Free energy of a sixteen-vertex model on the square lattice

Each edge of the infinite square lattice is empty (0) or carries a bond (1). A vertex has Boltzmann weight 3 with no bond or two bonds in line; 1 with one bond, three bonds or four bonds; and is otherwise forbidden. Bound κ = lim Z^(1/N), where Z sums these weights on a rectangle of N vertices, with the outgoing edges free. The free energy per vertex is −kT ln κ.

Bounds are rounded outwards (lower ones down, upper ones up). Gaps and percentages come from the printed numbers.

Let λₙ and μₙ be the growth factors of Z per row on an open strip and on a cylinder, with rows of n vertices. Building Z column by column instead uses a matrix S that is symmetric, because the weights are mirror symmetric. Rayleigh's principle for S, with half of a strip as trial vector, gives κ^(n−m) ≥ λₙ/λₘ for even m < n, and tr Sⁿ gives κⁿ ≤ μₙ for even n (Calkin–Wilf).

Each growth factor is the top eigenvalue of a transfer matrix T, in which a row stands for the n edges that lead to the next. Rows equivalent under spatial symmetry form one class. Entry (i, j) sums the weights of all rows of class j that can follow one of class i. Rows that are forbidden, or that nothing can follow, are left out.

With no vertices a row is one free edge, so λ₀ = 2.
Strip of 1, on 0, 1: T = [8 2; 2 6], so λ₁ = 7 + √5 ≈ 9.2361.
Strip of 2, on 00, 01, 11: T = [32 16 2; 8 26 6; 2 12 20] has the characteristic factor x³ − 78x² + 1788x − 12056, so λ₂ ≈ 42.817.
Cylinder of 2, joined both ways round, on 00, 01, 11: T = [20 12 2; 6 16 4; 2 8 12] has the characteristic factor x³ − 48x² + 644x − 2464, so μ₂ ≈ 28.349.
Strip of 3, on 000, 001, 010, 011, 101, 111: T = [128 64 32 16 8 2; 32 104 8 26 24 6; 32 16 96 48 2 6; 8 26 24 86 6 20; 8 48 2 12 76 20; 2 12 6 40 20 68] maps (54, 34, 34, 23, 22, 16) to (10752, 6758, 6780, 4562, 4400, 3168), so 3168/16 ≤ λ₃ ≤ 4400/22. Numerically, λ₃ ≈ 198.98.
Cylinder of 3, on 000, 001, 011, 111: T = [72 60 18 2; 20 64 30 4; 6 30 52 12; 2 12 36 40] maps (35, 22, 15, 11) to (4132, 2602, 1782, 1314), so 4132/35 ≤ μ₃ ≤ 1314/11. Numerically, μ₃ ≈ 118.34.
Strip of 4, on 0000, 0001, 0010, 0011, 0101, 0110, 0111, 1001, 1011, 1111: T = [512 256 256 64 64 32 16 32 16 2; 128 416 64 104 104 8 26 96 48 6; 128 64 416 104 104 96 48 8 26 6; 32 104 104 322 48 24 86 24 86 20; 32 104 104 48 306 24 86 24 82 20; 32 16 192 48 48 320 160 2 12 20; 8 26 48 86 86 80 292 6 40 68; 32 192 16 48 48 2 12 296 152 20; 8 48 26 86 82 6 40 76 276 68; 2 12 12 40 40 20 136 20 136 232] maps (24, 15, 15, 10, 10, 10, 7, 10, 7, 5) to (22122, 13940, 13940, 9372, 9184, 9372, 6546, 9076, 6354, 4672), so 9076/10 ≤ λ₄ ≤ 9372/10. Numerically, λ₄ ≈ 926.05.
Cylinder of 4, on 0000, 0001, 0011, 0101, 0111, 1111: T = [272 288 80 40 24 2; 72 260 116 58 44 4; 20 116 198 28 96 12; 20 116 56 166 96 12; 6 44 96 48 184 40; 2 16 48 24 160 136] maps (16, 10, 7, 7, 5, 4) to (8200, 5206, 3590, 3562, 2624, 2040), so 3562/7 ≤ μ₄ ≤ 2624/5. Numerically, μ₄ ≈ 516.44.

Each eigenvalue lies between a Rayleigh quotient and the largest ratio (Tv)ᵢ/vᵢ of a positive vector (Collatz–Wielandt), and what follows uses those enclosures unrounded, or the exact values. The table skips some odd n, takes the best m, and gives the least gap so far in ln κ over the estimated entropy, Δ ≈ 0.91 per vertex.
n | m | κ ≥ | κ ≤ | gap/Δ | time
1 | 0 | 4.6180 | – | – | <0.01 s
2 | 0 | 4.6269 | 5.3245 | 15% | <0.01 s
3 | 2 | 4.6471 | – | 15% | <0.01 s
4 | 2 | 4.6505 | 4.7672 | 2.7% | <0.01 s
5 | 4 | 4.6582 | – | 2.5% | <0.01 s
6 | 4 | 4.6595 | 4.6855 | 0.61% | <0.01 s
8 | 6 | 4.6627 | 4.6693 | 0.16% | <0.01 s
10 | 8 | 4.6638 | 4.6657 | 0.045% | 0.01 s
12 | 10 | 4.66426 | 4.66478 | 0.012% | 0.04 s
14 | 12 | 4.66440 | 4.66456 | 0.0038% | 0.1 s
16 | 14 | 4.664451 | 4.664498 | 0.0011% | 0.6 s

In ln κ, the row n = 4 lies 0.33% of Δ below the best lower bound and 2.4% above the best upper one, whereas the naive λ₄^(1/4) = 5.516 lies 18% above the upper.

Altogether 1.5399701 ≤ ln κ ≤ 1.5399803. Averaging each vertex weight independently, like Pauling, gives κ ≈ 4 × 18/16 = 4.5000, whose logarithm lies 3.9% of Δ below the lower bound.